Density-matrix bounds for quartet TcC as its bond stretches, (11e, 10o)

The bond length is set to r = 1.4, 1.66, 2, 2.4, 2.8, 3.3 and 4.1 Å. At each point H is the Coulomb Hamiltonian of 11 electrons in the 10 natural orbitals of a ⁴A₂ CASSCF/def2-SVP (core potential on Tc) solution, with 5 inner orbitals (3 a₁, 1 b₁, 1 b₂) kept full. This finite model is defined by its integrals in double precision, and its lower bounds say nothing about the continuum.

Orbitals at 1.66 Å (C2v labels; main atomic weights):
1 (a₁): C 2sσ
2 (a₁): σ; Tc 4d 55%, C 2p 39%
3 (b₁), 4 (b₂): π; Tc 4d 62%, C 2p 38%
5 (a₁): σ on Tc; Tc 5s 79%, C 2p 8%
6 (a₁), 7 (a₂): Tc 4dδ
8 (b₁), 9 (b₂): π*; C 2p 61%, Tc 4d 38%
10 (a₁): σ*; C 2p 50%, Tc 4d 29%

E(r) is H's lowest quartet eigenvalue, in millihartree (mEh) from −117.735 hartree. The correlation energy will mean its depth below Φ, the high-spin determinant of these orbitals with most weight in that state. How do the lower bounds hold up along this path, and what do they prove about its shape?

Energy bounds are rounded outwards (lower ones down, upper ones up). The gaps and percentages that follow come from the printed numbers.

⟨H⟩ is linear in the one- and two-electron density matrices (the moments), so its minimum under conditions that every state obeys is a lower bound, here certified in interval arithmetic. The minimizing moments are called the optimum. With annihilators a, occupations n = a†a and their total N, ⟨B†B⟩ ≥ 0 for any linear combination B of monomials aa (D), a†a† (Q) or a†a (G). For aaa (T1) or a†aa (T2), the three-electron terms cancel in ⟨B†B + BB†⟩ ≥ 0. T2′ is ⟨B†B + CC†⟩ ≥ 0, where C is of type a†aa and B adds single annihilators to it. The moments are averaged over the quartet (Ψ's below, too), and obey the sum rules ⟨S²⟩ = 15/4 and ⟨X(N − 11)⟩ = 0 for X = 1 or a†a.

Full CI gives the trial state Ψ (⁴A₂), which is numerically exact, so the gaps below are the lower bounds' own slack.
r | natural occupations | weight of Φ | correlation energy | E ≤
1.4 Å | 1.99 1.97 1.94 1.94 1.00 1.00 1.00 0.06 0.06 0.03 | 0.92 | 129 | −84.007
1.66 Å | 1.98 1.92 1.89 1.89 1.00 1.00 1.00 0.11 0.11 0.08 | 0.84 | 180 | −179.43
2 Å | 1.99 1.80 1.73 1.73 1.01 1.00 1.00 0.27 0.27 0.20 | 0.60 | 251 | −143.71
2.4 Å | 1.99 1.56 1.40 1.40 1.00 1.00 1.00 0.61 0.61 0.44 | 0.23 | 368 | −89.97
2.8 Å | 1.99 1.53 1.21 1.21 1.00 1.00 1.00 0.79 0.79 0.48 | 0.12 | 451 | −51.09
3.3 Å | 1.99 1.74 1.08 1.08 1.00 1.00 1.00 0.92 0.92 0.27 | 0.10 | 506 | −17.32
4.1 Å | 2.00 1.95 1.01 1.01 1.00 1.00 1.00 0.99 0.99 0.05 | 0.10 | 563 | −11.303
At 2.4 Å, 2.8 Å, 3.3 Å and 4.1 Å, Φ is a poor reference. It may lie well above the Hartree–Fock determinant, which would make the relative gaps there look smaller.

Lower bounds, with each gap as a share of the correlation energy:
r | DQ | DQG | DQG+T1 | DQG+T1+T2′
1.4 Å | −1633 (1201%) | −112.8 (22%) | −99.04 (12%) | −85.777 (1.4%)
1.66 Å | −2360 (1211%) | −216.7 (21%) | −201.8 (12%) | −183.68 (2.4%)
2 Å | −2800 (1058%) | −189.0 (18%) | −174.2 (12%) | −153.01 (3.7%)
2.4 Å | −3108 (820%) | −125.3 (9.6%) | −114.7 (6.7%) | −100.10 (2.8%)
2.8 Å | −3401 (743%) | −80.4 (6.5%) | −72.6 (4.8%) | −60.80 (2.2%)
3.3 Å | −3601 (708%) | −40.7 (4.6%) | −34.53 (3.4%) | −23.76 (1.3%)
4.1 Å | −4728 (838%) | −22.89 (2.1%) | −17.90 (1.2%) | −11.433 (0.023%)
mean seconds | 0.3 | 0.4 | 1.1 | 11

Next is the DQG optimum, uncertified. An eigenvalue is the least value of a condition's mean square over B with coefficients of norm 1 (– if above −10⁻⁵). At 2 Å and 4.1 Å another quartet is so close that the optimum may resemble a mixture of states.
r | DQG gap | largest difference from Ψ's occupations | T1 eigenvalue | T2 eigenvalue | gap closed by T1
1.4 Å | 28.793 | 0.021 | −0.019 | −0.026 | 48%
1.66 Å | 37.27 | 0.034 | −0.031 | −0.039 | 40%
2 Å | 45.29 | 0.027 | −0.053 | −0.074 | 33%
2.4 Å | 35.33 | 0.075 | −0.063 | −0.11 | 30%
2.8 Å | 29.31 | 0.082 | −0.067 | −0.11 | 27%
3.3 Å | 23.38 | 0.13 | −0.084 | −0.14 | 26%
4.1 Å | 11.587 | 0.11 | −0.062 | −0.080 | 43%

At 1.66 Å, Ψ has the leading weights |2222111000⟩ 0.836, |2211111110⟩ 0.020, |2202111200⟩ 0.018 (digits are occupations of that point's natural orbitals, in order). The DQG optimum violates T1, for example on orbitals 3 [π], 5 [σ on Tc] and 8 [π*]. Take B₁ = a₈↑a₅↑a₃↓ and B₂ = a₈↑a₅↓a₃↑ (braces are anticommutators).
rounded mean of | Ψ | DQG
{B₁†, B₁} = n₃↓n₅↑n₈↑ + (1−n₃↓)(1−n₅↑)(1−n₈↑) = 1 − n₃↓ − n₅↑ − n₈↑ + n₃↓n₅↑ + n₃↓n₈↑ + n₅↑n₈↑ | 0.023 | 0.019
{B₂†, B₂} = n₃↑n₅↓n₈↑ + (1−n₃↑)(1−n₅↓)(1−n₈↑) | 0.010 | −0.002
{B₁†, B₂} = [n₈↑ + (1−n₈↑)]a†₃↓a†₅↑a₅↓a₃↑ = a†₃↓a†₅↑a₅↓a₃↑ | 0.001 | 0.015
The last column's −0.002 for B₂ is already impossible, and the cross term makes it worse. For B = B₁ − B₂, ⟨B†B + BB†⟩ = 0.019 − 0.002 − 2×0.015 = −0.013, against 0.031 in Ψ. Alone, this 2×2 block gains next to nothing.

That optimum also violates T2, for example on orbitals 3 [π], 5 [σ on Tc] and 8 [π*]. For B = a†₅↑a₈↑a₃↑, {B†, B} = n₃↑(1−n₅↑)n₈↑ + (1−n₃↑)n₅↑(1−n₈↑) = n₅↑ − n₃↑n₅↑ + n₃↑n₈↑ − n₅↑n₈↑ has the mean 0.010 in Ψ, but −0.006 in that optimum. Alone, this inequality gains next to nothing.

At 2 Å, where the DQG gap is largest in mEh, Ψ has the leading weights |2222111000⟩ 0.602, |2212111100⟩ 0.059, |2221111010⟩ 0.059. The DQG optimum violates T2, for example on orbitals 2 [σ], 5 [σ on Tc] and 10 [σ*]. Take B₁ = a†₅↓a₁₀↑a₅↑ and B₂ = a†₁₀↓a₁₀↑a₂↑.
rounded mean of | Ψ | DQG
{B₁†, B₁} = n₅↑(1−n₅↓)n₁₀↑ + (1−n₅↑)n₅↓(1−n₁₀↑) = n₅↓ − n₅↑n₅↓ + n₅↑n₁₀↑ − n₅↓n₁₀↑ | 0.493 | 0.479
{B₂†, B₂} = n₂↑n₁₀↑(1−n₁₀↓) + (1−n₂↑)(1−n₁₀↑)n₁₀↓ | 0.047 | 0.002
{B₁†, B₂} = −[n₁₀↑ + (1−n₁₀↑)]a†₅↑a†₁₀↓a₅↓a₂↑ = −a†₅↑a†₁₀↓a₅↓a₂↑ | 0.079 | 0.101
In the last column the cross term's size exceeds the Cauchy–Schwarz limit √(0.479×0.002) = 0.031. For B = B₁ − 4B₂, ⟨B†B + BB†⟩ = 0.479 + 16×0.002 − 8×0.101 = −0.297, against 0.613 in Ψ. Alone, this 2×2 block gives E ≥ −188.8, closing 0.4% of the gap.

That optimum also violates T1, for example on orbitals 3 [π], 5 [σ on Tc] and 8 [π*]. Take B₁ = a₈↑a₅↑a₃↓ and B₂ = a₈↑a₅↓a₃↑.
rounded mean of | Ψ | DQG
{B₁†, B₁} = n₃↓n₅↑n₈↑ + (1−n₃↓)(1−n₅↑)(1−n₈↑) = 1 − n₃↓ − n₅↑ − n₈↑ + n₃↓n₅↑ + n₃↓n₈↑ + n₅↑n₈↑ | 0.036 | 0.033
{B₂†, B₂} = n₃↑n₅↓n₈↑ + (1−n₃↑)(1−n₅↓)(1−n₈↑) | 0.042 | 0.001
{B₁†, B₂} = [n₈↑ + (1−n₈↑)]a†₃↓a†₅↑a₅↓a₃↑ = a†₃↓a†₅↑a₅↓a₃↑ | −0.001 | 0.025
In the last column the cross term's size exceeds the Cauchy–Schwarz limit √(0.033×0.001) = 0.006. For B = B₁ − B₂, ⟨B†B + BB†⟩ = 0.033 + 0.001 − 2×0.025 = −0.016, against 0.080 in Ψ. Alone, this 2×2 block gains next to nothing.

At 4.1 Å, Ψ has the leading weights |2211111110⟩ 0.171, |2212111100⟩ 0.112, |2221111010⟩ 0.112. The DQG optimum violates T2, for example on orbitals 2 [C 2sσ], 3 [π] and 8 [π*]. Take B₁ = a†₂↓a₃↓a₂↑ and B₂ = a†₂↓a₈↓a₂↑.
rounded mean of | Ψ | DQG
{B₁†, B₁} = n₂↑(1−n₂↓)n₃↓ + (1−n₂↑)n₂↓(1−n₃↓) = n₂↓ − n₂↑n₂↓ + n₂↑n₃↓ − n₂↓n₃↓ | 0.000 | −0.001
{B₂†, B₂} = n₂↑(1−n₂↓)n₈↓ + (1−n₂↑)n₂↓(1−n₈↓) | 0.000 | −0.001
{B₁†, B₂} = [n₂↑(1−n₂↓) − (1−n₂↑)n₂↓]a†₃↓a₈↓ = (n₂↑ − n₂↓)a†₃↓a₈↓ | 0.000 | −0.017
The last column's −0.001 for B₁ is already impossible, and the cross term makes it worse. For B = B₁ + B₂, ⟨B†B + BB†⟩ = −0.001 − 0.001 − 2×0.017 = −0.036, against 0.000 in Ψ. Alone, this 2×2 block, the better of two tried, gives E ≥ −18.57, closing 37% of the gap.

One point's lower bound and another's upper bound enclose E(4.1 Å) − E(1.66 Å), which the trial energies put at 168.127.
conditions | at least | at most | width over that
DQG | −22.89 − (−179.43) = 156.54 | −11.303 − (−216.7) = 205.397 | 29%
DQG+T1 | −17.90 − (−179.43) = 161.53 | −11.303 − (−201.8) = 190.497 | 17%
DQG+T1+T2′ | −11.433 − (−179.43) = 167.997 | −11.303 − (−183.68) = 172.377 | 2.6%
DQG+T1 proves that 1.66 Å is the lowest of these points in this orbital space, whereas DQG cannot rule out 2 Å.